Bounds on the addition energy of an open chain of 10 sites in the Hubbard model

The 10 sites have one orbital each, and the nine bonds are 1–2–…–10. The Hamiltonian is H = −t Σ hᵢⱼ + U Σ nᵢ↑nᵢ↓, where hᵢⱼ = Σσ (c†ᵢσ cⱼσ + h.c.) hops along a bond. Here t = 1 and U = 4, so energies are in units of t.

E(N) is the lowest energy of this finite lattice model with N electrons and any spin. We bound Δ = E(10) + E(8) − 2E(9).

Bounds are rounded outwards (lower ones down, upper ones up). Differences and percentages come from the printed numbers.

The one-electron levels are ±1.9190, ±1.6825, ±1.3097, ±0.8308 and ±0.2846, so nine free electrons leave an open shell, with one in the orbital at −0.2846. Site by site, the frontier orbital is (0.42, 0.12, −0.39, −0.23, 0.32, 0.32, −0.23, −0.39, 0.12, 0.42) at −0.2846.

energy | N = 8 | N = 9 | N = 10 | second difference
free electrons | −11.4840 | −11.7686 | −12.0532 | 0.0000
least interaction energy | 0 | 0 | 0 | 0
best determinant found (upper bounds) | −5.850 | −5.074 | −4.248 | 0.050
Lanczos vector (upper bounds) | −7.304 | −6.472 | −5.380 | 0.260

The Lanczos vectors have spins 0, 1/2 and 0. To prove Δ > 0, lower bounds on E(8) and E(10) must add up to more than 2×(−6.472) = −12.944. For each N we minimize ⟨H⟩ over moments for which ⟨A†B⟩ is a positive semidefinite matrix and ⟨A†(Σnᵢ − N)⟩ = 0, averaging over the symmetry (1↔10, 2↔9, 3↔8, 4↔7, 5↔6), and verify the dual solution in interval arithmetic. For N = 9 every multiplet has a member with total Sᶻ = ½, so that is fixed too. Rung 0 draws A and B from 1, cᵢσ, nᵢ, nᵢ↑nᵢ↓, cᵢ↑cᵢ↓ and the spins Sᵢ, and each later rung adds a family, all together with adjoints, spin-rotated images and i ↔ j.

rung | added | most moments | seconds | E(8) ≥ | E(9) ≥ | E(10) ≥ | Δ ≥ | Δ ≤
0 | – | 325 | 0.3 | −11.485 | −11.769 | −12.054 | −10.595 | 10.854
1 | nᵢ↓cᵢ↑ on the 10 sites | 465 | 0.3 | −8.399 | −7.506 | −6.218 | −1.673 | 2.328
2 | Sᶻᵢcⱼ↑ + S⁻ᵢcⱼ↓ on the 9 bonds | 909 | 1.0 | −7.708 | −6.981 | −5.758 | −0.522 | 1.278
3 | Sᶻᵢcₖ↑ + S⁻ᵢcₖ↓ on the 8 pairs i, k two bonds apart | 1543 | 3.3 | −7.623 | −6.847 | −5.593 | −0.272 | 1.010
4 | c†ⱼ↓cᵢ↑cᵢ↓ on the 9 bonds | 2403 | 10 | −7.598 | −6.812 | −5.585 | −0.239 | 0.940
5 | nᵢcⱼ↑ on the 9 bonds | 3479 | 23 | −7.461 | −6.670 | −5.515 | −0.032 | 0.656
6 | c†ᵢσ cⱼσ′ and cᵢσ cⱼσ′ on the 9 bonds | 4022 | 36 | −7.458 | −6.669 | −5.510 | −0.024 | 0.654

No rung decides the sign of Δ, which the trial states put at 0.260. The last brackets on the three energies are 0.154, 0.197 and 0.130 wide, which makes that on Δ 0.678 wide, or 261% of the trial states' |Δ|.

Rung 4 gives these bounds when it is told less about the sector.

rung 4 with | E(8) ≥ | E(9) ≥ | E(10) ≥ | Δ ≥ | Δ ≤
no condition on Sᶻ | −7.598 | −6.859 | −5.585 | −0.239 | 1.034
only ⟨Σnᵢ⟩ = N | −7.598 | −6.859 | −5.585 | −0.239 | 1.034

These are some of the last rung's uncertified moments, with the symmetry-averaged trial states' in brackets.

moment | N = 8 | N = 9 | N = 10
⟨n₁⟩ | 0.821 (0.823) | 0.938 (0.943) | 1.000 (1.000)
⟨n₂⟩ | 0.828 (0.840) | 0.929 (0.939) | 1.000 (1.000)
⟨n₃⟩ | 0.749 (0.731) | 0.880 (0.881) | 1.000 (1.000)
⟨n₄⟩ | 0.807 (0.813) | 0.882 (0.882) | 1.000 (1.000)
⟨n₅⟩ | 0.795 (0.794) | 0.872 (0.856) | 1.000 (1.000)
Σ⟨nᵢ↑nᵢ↓⟩ | 0.549 (0.594) | 0.712 (0.761) | 0.929 (0.937)

Around other electron numbers, rung 4 gives:

N | E(N) ≥ | E(N) ≤ | Δ ≥ | trial Δ | Δ ≤
5 | −7.271 | −7.104 | – | – | –
6 | −7.807 | −7.602 | 0.082 | 0.496 | 0.906
7 | −7.851 | −7.604 | −0.197 | 0.302 | 0.796
8 | −7.598 | −7.304 | −0.055 | 0.532 | 1.120
9 | −6.812 | −6.472 | −0.239 | 0.260 | 0.940
10 | −5.585 | −5.380 | 1.136 | 1.816 | 2.226
11 | −2.812 | −2.472 | −0.239 | 0.260 | 0.940
12 | 0.402 | 0.696 | −0.055 | 0.532 | 1.120
13 | 4.149 | 4.396 | – | – | –